Delsarte–Yudin bounds for 82 quaternionic lines on ℍP³ with the softened repulsion 1/(r² + 0.2)^(3/2)

N = 82 lines in quaternionic 4-space act as classical particles. Unit vectors x and y have the distance r = √(1 − |⟨x,y⟩|²). The energy E sums 1/(r² + 0.2)^(3/2) over all 3321 pairs, and E₀ is its minimum.

Bounds are rounded outwards (lower ones down, upper ones up). Gaps come from the printed bounds, and shares of the gap are rounded so that they add up.

With t = |⟨x,y⟩|², a pair has f(t) = 1/(1.2 − t)^(3/2). The zonal polynomials of ℍP³ are P₁ = (4t − 1)/3, P₂ = (15t² − 9t + 1)/7, P₃ = (55t³ − 55t² + 15t − 1)/14, P₄ = (1001t⁴ − 1430t³ + 660t² − 110t + 5)/126, … By the addition theorem, each structure factor S_k = 1 + (1/41) Σ_pairs P_k(t) is a sum of squares. For h = Σ c_k P_k,
E = 3362 c₀ − 41 h(1) + Σ_pairs (f − h) + 41 Σ_(k≥1) c_k S_k,
so E₀ ≥ 3362 c₀ − 41 h(1) if h ≤ f and c₁, c₂, … ≥ 0.

Where should h touch f? The uniform moments are ⟨t^j⟩ = 1/4, 1/12, 1/30, … If S₁ to S_m vanished, a particle's 81 partners would have Σ t^j = 82⟨t^j⟩ − 1 = 39/2, 35/6, 26/15, … up to j = m. Rule m, the Gauss or Radau quadrature for these sums, puts w partners at each root t of a polynomial. As f's derivatives are nonnegative, its Hermite interpolant there is an h ≤ f. Each has c_k ≥ 0, and proves E₀ ≥ 41 Σ w f. The last column is the rule's own 1 + Σ w P_(m+1)(t), which no real configuration can make negative. All entries are calculated from the unrounded t and w.
m | polynomial | t (w) | f(t) | lower bound | S_(m+1)
1 | 54t − 13 | 0.241 (81) | 1.064 | 3534.8 | −2.4
2 | t(117t − 35) | 0 (15.81), 0.299 (65.19) | 0.7607, 1.170 | 3618.99 | 0.046
At m = 3, 405t² − 117t − 1 has a root outside (0, 1). Rule 2 has S₄ = 2.1, S₅ = 0.44, S₆ = 1.2, S₇ = 0.92, S₈ = 1.1, and nothing negative up to k = 14, so by duality those degrees add nothing.

For an explicit h of degree 2, round the nodes to 0, 0.3, 0.3 (doubled where h is tangent). Calculated unrounded and shown to 5 decimals, f's divided differences are
order 0: 0.76073, 1.17121, 1.17121
order 1: 1.36829, 1.95202
order 2: 1.94576
h = 0.76073 + 1.36829t + 1.94576t(t − 0.3)
= 0.76073 + 0.78456t + 1.94576t²
= 1.11901 + 1.46402 P₁ + 0.90802 P₂.
Here f − h = t(t − 0.3)² f⁽³⁾(ξ)/6 ≥ 0, h(1) = 3.49105 and E₀ ≥ 3618.9.

The best of 319 numerical descents has, numerically, 46 kinds of site, with t from 7×10⁻⁵ to 0.398. Its verified energy gives 3618.99 ≤ E₀ ≤ 3625.70. Random positions average 3784.5, so the correlation energy (the amount that the upper bound saves) is 158.8. Relative to the correlation energy, the gap is 57% at degree 1 and 4.2% at 2.

Of the remaining gap of 6.71, Σ (f − h) supplies 95.8% (all shares are uncertified, and from unrounded values). Here the trial's pairs are assigned to the relaxed optimum's nearest shell in t:
r | partners, relaxed | partners, trial | share of gap
0.837 | 65.2 | 63.46 | 61.4%
1.000 | 15.8 | 17.54 | 34.4%
The S_k supply 4.2%. Forbidding P_k at degree 2 adds the last column to the relative gap. A 0 means zero within the solvers' tolerance.
k | c_k | relaxed S_k | trial S_k | share of gap | loss
1 | 1.46 | 0 | 6.5×10⁻⁵ | 0.1% | 688%
2 | 0.906 | 0 | 0.0075 | 4.1% | 53%

No slack term can exceed the gap, so a ground state has every r ≥ 0.1 (by interval bounds on the last f − h; the trial's least is 0.776) and S₁ ≤ 6.71/(41c₁) ≤ 0.12.